Anisotropic chiral Rabi model with a cross-Kerr term: sixth level of a sector

A doublet (σz = ±1, σ₊ = σ₋† = |↑⟩⟨↓|) couples to untruncated oscillators a and b. In units of a's quantum,
H = a†a + b†b + 1.5σz + 0.1a†a b†b + 0.4(aσ₊ + a†σ₋) + 0.8(b†σ₊ + bσ₋).
Enclose the sixth-lowest eigenvalue E among the states that H connects to |0,0,↑⟩ (no quanta in a, none in b).

Bounds are rounded outwards (lower ones down, upper ones up). Gaps come from the printed numbers.

bσ₋ annihilates |0,0,↑⟩, and a†σ₋ and b†σ₊ alternately generate |0,0,↑⟩, |1,0,↓⟩, |1,1,↑⟩, |2,1,↓⟩, |2,2,↑⟩, …. In this chain d(n) = ⟨n|H|n⟩ and β(n) = ⟨n−1|H|n⟩², counting sites from 0.
|j,j,↑⟩: d(2j) = j + j + 1.5 + 0.1j² = 0.1j² + 2j + 1.5, β(2j) = 0.64j.
|j+1,j,↓⟩: d(2j+1) = (j+1) + j − 1.5 + 0.1j(j+1) = 0.1j² + 2.1j − 0.5, β(2j+1) = 0.16(j+1).
Thus d = 1.5, −0.5, 3.6, 1.7, 5.9, 4.1, 8.4, 6.7, … and β = 0, 0.16, 0.64, 0.32, 1.28, 0.48, 1.92, 0.64, ….

For any weight q > 0, a link can lower the energy by at most qψ(n)² + (β/q)ψ(n−1)², by a completed square. So H ≥ diag R, with R(n) = d(n) − q(n) − β(n+1)/q(n+1) and q(0) = 0. For the tail, q(2j) = j and q(2j+1) = 0.5(j+1) give
R(2j) = 0.1j² + 2j + 1.5 − j − 0.32 = 0.1j² + j + 1.18,
R(2j+1) = 0.1j² + 2.1j − 0.5 − 0.5(j+1) − 0.64 = 0.1j² + 1.6j − 1.64.
Beyond site 10, R(n) ≥ R(11) = 8.86 ≥ x = 5.958, so there the pivots of H − x, eliminated inwards by p(n) = d(n) − x − β(n+1)/p(n+1), are at least q(n). From q(11) = 3, rounding down:
p(10): 8.042 − 0.96/3 → 7.722
p(9): 3.542 − 3.2/7.722 → 3.127
p(8): 5.142 − 0.8/3.127 → 4.886
p(7): 0.742 − 2.56/4.886 → 0.218
p(6): 2.442 − 0.64/0.218 → −0.494
p(5): −1.858 + 1.92/0.494 → 2.028
p(4): −0.058 − 0.48/2.028 → −0.295
p(3): −4.258 + 1.28/0.295 → 0.08
p(2): −2.358 − 0.32/0.08 → −6.358
p(1): −6.458 + 0.64/6.358 → −6.358
p(0): −4.458 + 0.16/6.358 → −4.433
With five negative pivots, Sylvester's law of inertia allows at most five levels below x, so E ≥ 5.958.

Cutting the chain after site 10 can only raise each level (Ritz). At x = 5.961, rounding up:
p(10): 8.039 → 8.039
p(9): 3.539 − 3.2/8.039 → 3.141
p(8): 5.139 − 0.8/3.141 → 4.885
p(7): 0.739 − 2.56/4.885 → 0.215
p(6): 2.439 − 0.64/0.215 → −0.537
p(5): −1.861 + 1.92/0.537 → 1.715
p(4): −0.061 − 0.48/1.715 → −0.34
p(3): −4.261 + 1.28/0.34 → −0.496
p(2): −2.361 + 0.32/0.496 → −1.715
p(1): −6.461 + 0.64/1.715 → −6.087
p(0): −4.461 + 0.16/6.087 → −4.434
Six are negative, so E < 5.961.

Likewise, with more digits and enough sites to converge, for levels 1 to 7:
level | uncoupled | lower | upper
1 | −0.5 | −0.7250 | −0.7249
2 | 1.5 | 1.2860 | 1.2861
3 | 1.7 | 1.5714 | 1.5715
4 | 3.6 | 3.5161 | 3.5162
5 | 4.1 | 3.8771 | 3.8772
6 | 5.9 | 5.9591 | 5.9592
7 | 6.7 | 6.3617 | 6.3618
Levels 2 and 3 stay at least 0.285 apart.

Levels 5 to 7 have the mean spacing D ≈ 1.24. Each row is a separate certificate, whose pivots keep more digits than the worked ones.
last site kept | lower (pivots) | upper (chain cut there) | gap/D | time
5 | 4.06 (tail) | 6.39 | 1.9 | 3 ms
6 | 4.06 (tail) | 6.34 | 1.8 | 3 ms
7 | 5.85 | 6.28 | 0.35 | 4 ms
9 | 5.9573 | 5.9616 | 0.0035 | 5 ms
10 | 5.95906 | 5.95918 | 9.7e-5 | 3 ms
12 | 5.959125481 | 5.959125572 | 7.3e-8 | 4 ms
(tail): set by the least R further out.

The uncertified eigenvector's largest weights are 78.0% on |4,3,↓⟩, 8.4% on |4,4,↑⟩ and 5.9% on |2,2,↑⟩, with ⟨a†a⟩ ≈ 3.81, ⟨b†b⟩ ≈ 3.02 and ⟨σz⟩ ≈ −0.599.